A three-state model of the dipole moment μ_z of o-benzyne, bounded by hand

o-Benzyne, C₆H₄, has the SMILES C1#CC=CC=C1, whose order numbers its heavy atoms. It is held planar, with these (y, z) in Å and their images under y → −y: C1 (−0.63, 1.55), C3 (1.46, 0.45), C4 (0.70, −0.75), H on C3 (2.55, 0.45), H on C4 (1.23, −1.70). Take the Coulomb Hamiltonian Ĥ of 4 electrons (36 more are frozen) in 15 orbitals: 2b₁² 1a₂² of Hartree–Fock (RHF) in cc-pVDZ, and the lowest 13 of the 14 virtual combinations closest to the STO-3G space. A is the dipole moment μ_z, Σqz over all charges q, about the centre of nuclear charge (in D).

Keep only the RHF determinant Φ and the normalized parts 1a₂² → 3b₁² of ĤΦ and 2b₁ → 3b₁ of AΦ. In that order, rounding defines a finite model. With rows separated by semicolons, the energy above Φ's, in 0.01 Eh, is
H = [0, 9, 0; 9, 63, 1; 0, 1, 36],
and A = −1.706 + 0.1B, with
B = [0, 0, 44; 0, −3, 0; 44, 0, −8].
Enclose ⟨B⟩ in the lowest eigenvector ψ of H, whose eigenvalue is E₀. Bounds are rounded outwards.

The bounds on s² and 2sΔ, and the second proof's energy U, are rounded up before they are used. Widths and the percentage come from the printed numbers.

Without its first row and column, H has Gershgorin discs that start at 63 − 1 = 62 and 36 − 1 = 35. By interlacing, its second eigenvalue is at least β = 35. The discs of B give −52 ≤ B ≤ 44. A trial vector with mean energy U and variance σ² is within an angle of ψ whose sine s obeys s² ≤ σ²/(σ² + (β − U)²). If B has mean b and variance Δ² in it, splitting ψ along and across it gives b − 2sΔ − s²(b + 52) ≤ ⟨B⟩ ≤ b + 2sΔ + s²(44 − b).

Φ itself has U = b = 0, σ² = 9² = 81 and Δ² = 44² = 1936. So s² ≤ 81/(81 + 35²) ≈ 0.0621, 2sΔ ≤ 22.0, and ⟨B⟩ lies in [−26, 25].

First-order perturbation theory gives (1, −9/63, 0/36), and 20 times that rounds to v = (20, −3, 0). Then v·v = 409, Hv = (−27, −9, −3) and Bv = (0, 9, 880), so U = −513/409 ≈ −1.254279, σ² = 819/409 − U² ≈ 0.42923, b = −27/409 ≈ −0.066 and Δ² = 774481/409 − b² ≈ 1894. So s² ≤ 0.42923/(0.42923 + 36.254²) ≈ 0.000327, 2sΔ ≤ 1.58, and ⟨B⟩ lies in [−1.7, 1.6].

Correcting each entry but the first by its residual over H_ii − U gives (20, −3 + 12.8/64.3, 3/37.3), and 5 times that rounds to v = (100, −14, 0). Then v·v = 10196, Hv = (−126, 18, −14) and Bv = (0, 42, 4400), so U = −12852/10196 ≈ −1.2604943, σ² = 16396/10196 − U² ≈ 0.019236, b = −588/10196 ≈ −0.058 and Δ² = 19361764/10196 − b² ≈ 1899. So s² ≤ 0.019236/(0.019236 + 36.26²) ≈ 1.47×10⁻⁵, 2sΔ ≤ 0.335, and ⟨B⟩ lies in [−0.40, 0.28].

Correcting each entry but the first by its residual over H_ii − U gives (100, −14 − 0.4/64.3, 14/37.3), and 5 times that rounds to v = (500, −70, 2). Then v·v = 254904, Hv = (−630, 92, 2) and Bv = (88, 210, 21984), so U = −321436/254904 ≈ −1.261008066, σ² = 405368/254904 − U² ≈ 0.00013578, b = 73268/254904 ≈ 0.287 and Δ² = 483348100/254904 − b² ≈ 1896. So s² ≤ 0.00013578/(0.00013578 + 36.261²) ≈ 1.04×10⁻⁷, 2sΔ ≤ 0.0281, and ⟨B⟩ lies in [0.259, 0.316].

A second proof needs no gap. If H + λB − L is positive, its mean in ψ gives λ⟨B⟩ ≥ L − E₀ ≥ L − U, with U = −1.261 from the last v. Each L is just under the lowest eigenvalue of H + λB, found numerically, at the best of 12 round λ of each sign. For λ = 0.001 and L = −1.2608 that matrix is [1.2608, 9, 0.044; 9, 64.2578, 1; 0.044, 1, 37.2528]. Eliminating from the last row up, exactly but shown rounded, leaves [1.260748, 8.998819; 8.998819, 64.230956], and finally 1.260748 − 8.998819²/64.230956 ≈ 5×10⁻⁶. All pivots are positive, so ⟨B⟩ ≥ (−1.2608 + 1.261)/0.001 = 0.2.

For λ = −0.001 and L = −1.26134 that matrix is [1.26134, 9, −0.044; 9, 64.26434, 1; −0.044, 1, 37.26934]. Eliminating from the last row up, exactly but shown rounded, leaves [1.261288, 9.001181; 9.001181, 64.237508], and finally 1.261288 − 9.001181²/64.237508 ≈ 1×10⁻⁵. All pivots are positive, so ⟨B⟩ ≤ (−1.26134 + 1.261)/(−0.001) = 0.34.

The overlap of the first proof's intervals is 6.7 times narrower than the second's interval. Together they put ⟨B⟩ in [0.259, 0.28], and this model's ⟨A⟩ in [−1.6801, −1.678] D. Diagonalization (uncertified) gives E₀ = −1.26101, a second eigenvalue of 36.0 against β = 35, and ⟨B⟩ = 0.267, of whose size the width is 7.9%. With all ¹A₁ states of these orbitals, ⟨A⟩ would be −1.71; the bounds cover neither the truncation nor the rounding.